Free energy of the Ising antiferromagnet in a field on the king's-move lattice with two types of bond

The infinite king's-move lattice has a site at each integer (x,y). Sites that differ by (1,0), (0,1) or (1,−1) share a bond of type 1, and those that differ by (1,1) share a bond of type 2. Each site has a spin + or −, and δᵢⱼ is 1 for equal spins and 0 otherwise, while uᵢ is 1 for + and 0 for −. The Boltzmann weight has a factor (4/5)^δᵢⱼ for each bond of type 1, (1/3)^δᵢⱼ for each bond of type 2 and (4/3)^uᵢ for each site. Up to a shift of the energy's zero, that is H = −ΣJσᵢσⱼ − hΣσᵢ with βJ₁ = −0.112, βJ₂ = −0.549 and βh = 0.144. Z sums these weights on a box of N sites with free boundaries. Bound p = lim (ln Z)/N, which is −βf per site.

Bounds are rounded outwards (lower ones down, upper ones up). Gaps and percentages come from the printed numbers, unless stated otherwise.

Label sublattices by y mod 2, and give the states +, − independent probabilities (8/9, 1/9) on sublattice 0; (1/7, 6/7) on sublattice 1. By Gibbs–Bogoliubov, p is at least any state's entropy plus its mean log weight, here 0.37947 + 1.22323 ln(4/5) + (2/9) ln(1/3) + (65/126) ln(4/3), so p ≥ 0.0107.

Order the sites by y, then x, and write the weight as a product of one factor W per site, which depends on that site and on a few earlier ones, its shield. Summing over the last site turns its W into a number R(shield), and so on backwards, so each site multiplies Z by between min R and max R. Moving a positive factor from some sites in one W to their translates in another leaves p unchanged, and can make R more even. Site 0 is the origin, and its shield is the first k of 1, 2, … = (−1,0), (1,−1), (0,−1), (−1,−1), (−2,0), (2,−1), (3,−1), (−3,0), (−4,0), (4,−1), (5,−1), (−5,0).

With nothing moved, only the sites that interact with site 0 matter.
W = (4/5)^(δ₀₁ + δ₀₂ + δ₀₃) · (1/3)^δ₀₄ · (4/3)^u₀, so R(++++) = 1.228, R(+++−) = 1.016, R(++−+) = R(+−++) = R(−+++) = 1.084, R(++−−) = R(+−+−) = R(−++−) = 1.120, R(+−−+) = R(−+−+) = R(−−++) = 0.9956, R(+−−−) = R(−+−−) = R(−−+−) = 1.280, R(−−−+) = 0.4444 + 0.5120 = 0.9564, R(−−−−) = 1.333 + 0.171 = 1.504.
Hence, rounding outwards, 0.9564 ≤ e^p ≤ 1.504, and −0.045 ≤ p ≤ 0.409.

At k = 4, move factors from 1,3 to 0,2; 1,4 to 0,3; 3,4 to 0,1 and 4 to 0.
W = (4/5)^(δ₀₁ + δ₀₂ + δ₀₃) · (1/3)^δ₀₄ · (4/3)^u₀ · (34/33)^(δ₀₂ − δ₁₃) · (14/13)^(δ₀₁ + δ₀₃ − δ₁₄ − δ₃₄) · (9/10)^(u₀ − u₄), so R(++++) = 1.157, R(+++−) = 1.036, R(++−+) = R(−+++) = 0.293 + 0.889 = 1.182, R(++−−) = R(−++−) = 1.058, R(+−++) = 1.043, R(+−+−) = 1.131, R(+−−+) = R(−−++) = 1.088, R(+−−−) = R(−−+−) = 1.180, R(−+−+) = 1.156, R(−+−−) = 0.828 + 0.207 = 1.035, R(−−−+) = 1.091, R(−−−−) = 1.175.
Hence, rounding outwards, 1.034 ≤ e^p ≤ 1.182, and 0.033 ≤ p ≤ 0.168.

At k = 5, move factors from 1,4 to 0,3; 2,4 to 0,5; 3,4 to 0,1; 4,5 to 2,0 and 4 to 0.
W = (4/5)^(δ₀₁ + δ₀₂ + δ₀₃) · (1/3)^δ₀₄ · (4/3)^u₀ · (29/27)^(δ₀₁ + δ₀₃ − δ₁₄ − δ₃₄) · (39/34)^(δ₀₅ − δ₂₄) · (15/16)^(δ₀₂ − δ₄₅) · (31/34)^(u₀ − u₄). The 32 sums run from R(++−++) = 0.284 + 0.816 = 1.100 to R(−−−−+) = 1.054 + 0.139 = 1.193.
Hence, rounding outwards, 1.100 ≤ e^p ≤ 1.194, and 0.095 ≤ p ≤ 0.178.

Next, arbitrary moved factors are optimized for each side separately, the lower one by a local search. The upper bound is then the Markov entropy decomposition, which replaces the entropy per site by that of a site given its shield. Gaps are relative to Δ = p + 0.0470, the gain over uniformly random states, which is 0.160 at the midpoint of the best bounds.
k | shield states | p ≥ | p ≤ | gap/Δ | time
4 | 16 | 0.062 | 0.161 | 62% | 0.08 s
5 | 32 | 0.105 | 0.121 | 10% | 0.06 s
6 | 64 | 0.105 | 0.120 | 9.4% | 0.06 s
7 | 128 | 0.1096 | 0.1172 | 4.8% | 0.1 s
8 | 256 | 0.1096 | 0.1168 | 4.5% | 0.2 s
9 | 512 | 0.1120 | 0.1142 | 1.4% | 0.2 s
10 | 1,024 | 0.1120 | 0.1142 | 1.4% | 0.5 s
11 | 2,048 | 0.1126 | 0.1137 | 0.69% | 3 s
12 | 4,096 | 0.1126 | 0.1137 | 0.69% | 12 s

Adding (−2,0) at k = 5 divides the gap by 6.2. The Bethe approximation, 0.1182, lies 2.8% of Δ above the best upper bound. At k = 9, the upper bound is 0.409 with nothing moved, 0.3032 with one-site factors, 0.1157 with pairs, 0.1149 with triples and 0.1142 with four-site factors, as with all factors. Leaving one site that doesn't interact with site 0 out of the k = 9 shield raises the unrounded upper bound by these shares of Δ: (−2,0) 15%, (2,−1) 1.5%, (3,−1) 3.6%, (−3,0) 0.52%, (−4,0) 1.6%.

The local distribution that attains the k = 12 upper bound has, uncertified, ⟨δᵢⱼ⟩ = 0.460 on type 1, ⟨δᵢⱼ⟩ = 0.246 on type 2 and ⟨uᵢ⟩ = 0.519, against 0.408, 0.222 and 0.516 in the product state. With the weight (4/3)^(uᵢ) changed to w^(uᵢ), w = 40/33 gives p ≤ 0.0646 and w = 22/15 gives p ≤ 0.1635. As p is convex in ln w, with slope ⟨uᵢ⟩, chords to p ≥ 0.1126 prove 0.503 ≤ ⟨uᵢ⟩ ≤ 0.535, averaged over sites.